Order of two Bloch levels at Γ in an orthorhombic lattice with space group P2₁2₁2₁

A particle in the infinite continuum has H = −∇² + V, with

V = C₁ − 1.5 C₂ + 0.8 C₃ − 1.5 C₄
C₁ = sin x cos y
C₂ = sin y cos z
C₃ = cos x sin z
C₄ = sin x sin y sin z

The coordinates are the phases bᵢ·r of the cell's reciprocal basis, so ∇² = ∂x² + 0.75∂y² + 1.25∂z², with energies in units of ħ²b₁²/2m. Reciprocal vectors G = (h, j, l) have integer entries, and |G|² = h² + 0.75j² + 1.25l².

At Bloch vector k = (0, 0, 0), sector A is odd under (x, y, z) → (−x + π, −y, z + π) and (−x, y + π, −z + π). Sector B is even under (−x + π, −y, z + π), and odd under (−x, y + π, −z + π). Bound their lowest levels, E_A and E_B, and Δ = E_B − E_A.

Bounds are rounded outwards (lower ones down, upper ones up). Percentages and bounds on Δ come from the printed numbers.

Term by term V ≥ −(1×1 + 1.5×1 + 0.8×1 + 1.5×1) = −4.8, and subdividing the cell proves V ≥ v = −2.47.

Sector A has symmetrized waves of kinetic energy 0.75, 1.25, 1.75, …, of which eleven are needed.

function | kinetic energy t | mean square
f₁ = sin y | 0.75 | 1/2
f₂ = cos z | 1.25 | 1/2
f₃ = sin x sin z | 2.25 | 1/4
f₄ = cos x sin y sin z | 3 | 1/8
f₅ = sin x cos y cos z | 3 | 1/8
f₆ = sin x sin 2y | 4 | 1/4
f₇ = cos 2y cos z | 4.25 | 1/4
f₈ = sin x cos 2y sin z | 5.25 | 1/8
f₉ = sin y cos 2z | 5.75 | 1/4
f₁₀ = cos x sin 2z | 6 | 1/4
f₁₁ = sin x sin y sin 2z | 6.75 | 1/8

C₁f₁ = (1/2) f₆
C₂f₁ = (1/2) f₂ − (1/2) f₇
C₃f₁ = f₄
C₄f₁ = (1/2) f₃ − (1/2) f₈
Vf₁ = −0.75 f₂ − 0.75 f₃ + 0.8 f₄ + 0.5 f₆ + 0.75 f₇ + 0.75 f₈
C₁f₂ = f₅
C₂f₂ = (1/2) f₁ + (1/2) f₉
C₃f₂ = (1/2) f₁₀
C₄f₂ = (1/2) f₁₁
Vf₂ = −0.75 f₁ + f₅ − 0.75 f₉ + 0.4 f₁₀ − 0.75 f₁₁

So f₁ has energy θ = 0.75, and squared couplings (after normalization) w₂ = 0.75² = 0.5625, w₃ = 0.75²/2 = 0.28125, w₄ = 0.8²/4 = 0.16, w₆ = 0.5²/2 = 0.125, w₇ = 0.75²/2 = 0.28125 and w₈ = 0.75²/4 = 0.140625. Orthogonal to f₁ and f₂, H ≥ t + v ≥ 1.75 − 2.47 = −0.72. So E = −0.73 is a lower bound if the Schur complement of H − E on f₁ and f₂ is nonnegative. Each other function lowers that by at most the product of its couplings over t + v − E, which leaves 1/2 × [[a, b], [b, c]], with
a = 1.48 − 0.28125/0.51 − 0.16/1.26 − 0.125/2.26 − 0.28125/2.51 − 0.140625/3.51 ≥ 0.594
c = 1.98 − 0.25/1.26 − 0.28125/4.01 − 0.08/4.26 − 0.140625/5.01 ≥ 1.664
b = −0.75
As a > 0 and ac ≥ b², E_A ≥ −0.73. From above, f₁ + u f₂ has energy (0.75 − 1.5 u + 1.25 u²)/(1 + u²), and u = 0.72 gives E_A ≤ 0.21.

Sector B starts at t = 0.75, 1, 1.75, …, of which eleven are needed.

function | t | mean square
g₁ = cos y | 0.75 | 1/2
g₂ = sin x | 1 | 1/2
g₃ = sin y sin z | 2 | 1/4
g₄ = sin x sin y cos z | 3 | 1/8
g₅ = cos x cos y sin z | 3 | 1/8
g₆ = sin x cos 2y | 4 | 1/4
g₇ = sin 2y cos z | 4.25 | 1/4
g₈ = cos 2x cos y | 4.75 | 1/4
g₉ = sin 2x sin z | 5.25 | 1/4
g₁₀ = sin x sin 2y sin z | 5.25 | 1/8
g₁₁ = cos 2x sin y sin z | 6 | 1/8

C₁g₁ = (1/2) g₂ + (1/2) g₆
C₂g₁ = (1/2) g₇
C₃g₁ = g₅
C₄g₁ = (1/2) g₁₀
Vg₁ = 0.5 g₂ + 0.8 g₅ + 0.5 g₆ − 0.75 g₇ − 0.75 g₁₀
C₁g₂ = (1/2) g₁ − (1/2) g₈
C₂g₂ = g₄
C₃g₂ = (1/2) g₉
C₄g₂ = (1/2) g₃ − (1/2) g₁₁
Vg₂ = 0.5 g₁ − 0.75 g₃ − 1.5 g₄ − 0.5 g₈ + 0.4 g₉ + 0.75 g₁₁

Here θ = 0.75, and w₂ = 0.5² = 0.25, w₅ = 0.8²/4 = 0.16, w₆ = 0.5²/2 = 0.125, w₇ = 0.75²/2 = 0.28125 and w₁₀ = 0.75²/4 = 0.140625. Keeping g₁ and g₂, with E = −0.76 below 1.75 − 2.47:
a = 1.51 − 0.16/1.29 − 0.125/2.29 − 0.28125/2.54 − 0.140625/3.54 ≥ 1.18
c = 1.76 − 0.28125/0.29 − 0.5625/1.29 − 0.125/3.04 − 0.08/3.54 − 0.140625/4.29 ≥ 0.257
b = 0.5
As a > 0 and ac ≥ b², E_B ≥ −0.76. From above, g₁ + u g₂ has energy (0.75 + u + u²)/(1 + u²), and u = −0.78 gives E_B ≤ 0.36.

So far −0.97 ≤ Δ ≤ 1.09, which leaves the order open. Now let P project on a sector's n functions of least kinetic energy, listed above or not. Ritz's upper bound ignores the rest. Schur's lower bound keeps the couplings to them, but lowers V to −2.47 among them. Aronszajn's lowers W = V + 2.47 ≥ 0 to WP(PWP)⁻¹PW, and also bounds the second level, which Temple's inequality needs.

sector | n | Ritz (upper) | Schur | Aronszajn | Temple | (upper − best lower)/splitting | time
A | 1 | 0.75 | −1.53 | −1.28 | no bound | 1642% | 5 ms
A | 3 | 0.21 | −0.64 | −0.49 | no bound | 566% | 5 ms
A | 7 | 0.06 | −0.19 | −0.15 | −0.57 | 170% | 6 ms
A | 18 | −0.048 | −0.084 | −0.080 | −0.181 | 26% | 7 ms
A | 40 | −0.07101 | −0.07202 | −0.07198 | −0.07938 | 0.78% | 11 ms
A | 88 | −0.0718323 | −0.0718373 | −0.0718372 | −0.0719085 | 0.0040% | 23 ms
A | 195 | −0.07183675 | −0.07183676 | −0.07183677 | −0.07183690 | 8.1×10⁻⁶% | 85 ms
B | 1 | 0.75 | −1.59 | −1.49 | no bound | 1812% | 5 ms
B | 3 | 0.36 | −0.83 | −0.59 | no bound | 769% | 5 ms
B | 7 | 0.17 | −0.06 | −0.03 | −0.96 | 162% | 5 ms
B | 18 | 0.061 | 0.048 | 0.049 | −0.029 | 9.7% | 7 ms
B | 40 | 0.0527 | 0.0515 | 0.0516 | 0.0385 | 0.89% | 10 ms
B | 88 | 0.0517627 | 0.0517558 | 0.0517559 | 0.0515999 | 0.0055% | 23 ms
B | 195 | 0.05175661 | 0.05175659 | 0.05175659 | 0.05175639 | 1.6×10⁻⁵% | 91 ms

Hence 0.12359334 ≤ Δ ≤ 0.12359337, and A is lower. Among all the levels at this k (uncertified), E_A is band 2 and E_B is band 3.

First-order perturbation theory gives Δ = 0, missing the splitting. Second order gives 0.75 − 0.5625/0.5 − 0.28125/1.5 − 0.16/2.25 − 0.125/3.25 − 0.28125/3.5 − 0.140625/4.5 ≈ −0.784 for A, which is provably too low, by about 576% of |Δ|. For B it gives 0.75 − 0.25/0.25 − 0.16/2.25 − 0.125/3.25 − 0.28125/3.5 − 0.140625/4.5 ≈ −0.471, which is provably too low, by about 423% of |Δ|.

Against E_A ≈ −0.072, at n = 7 the Ritz value, 0.054, is 0.126 too high and the Schur bound, −0.182, is 0.110 too low. The omitted part of the state has mean kinetic energy 4.8 and mean potential −0.5 (uncertified), where the bound assumes −2.47. Giving every omitted function the least of their kinetic energies, 4, makes the Schur bound −0.263, which multiplies its error by 1.7. Using the floor −4.8 instead makes the Schur bound −1.079, which multiplies its error by 9.2.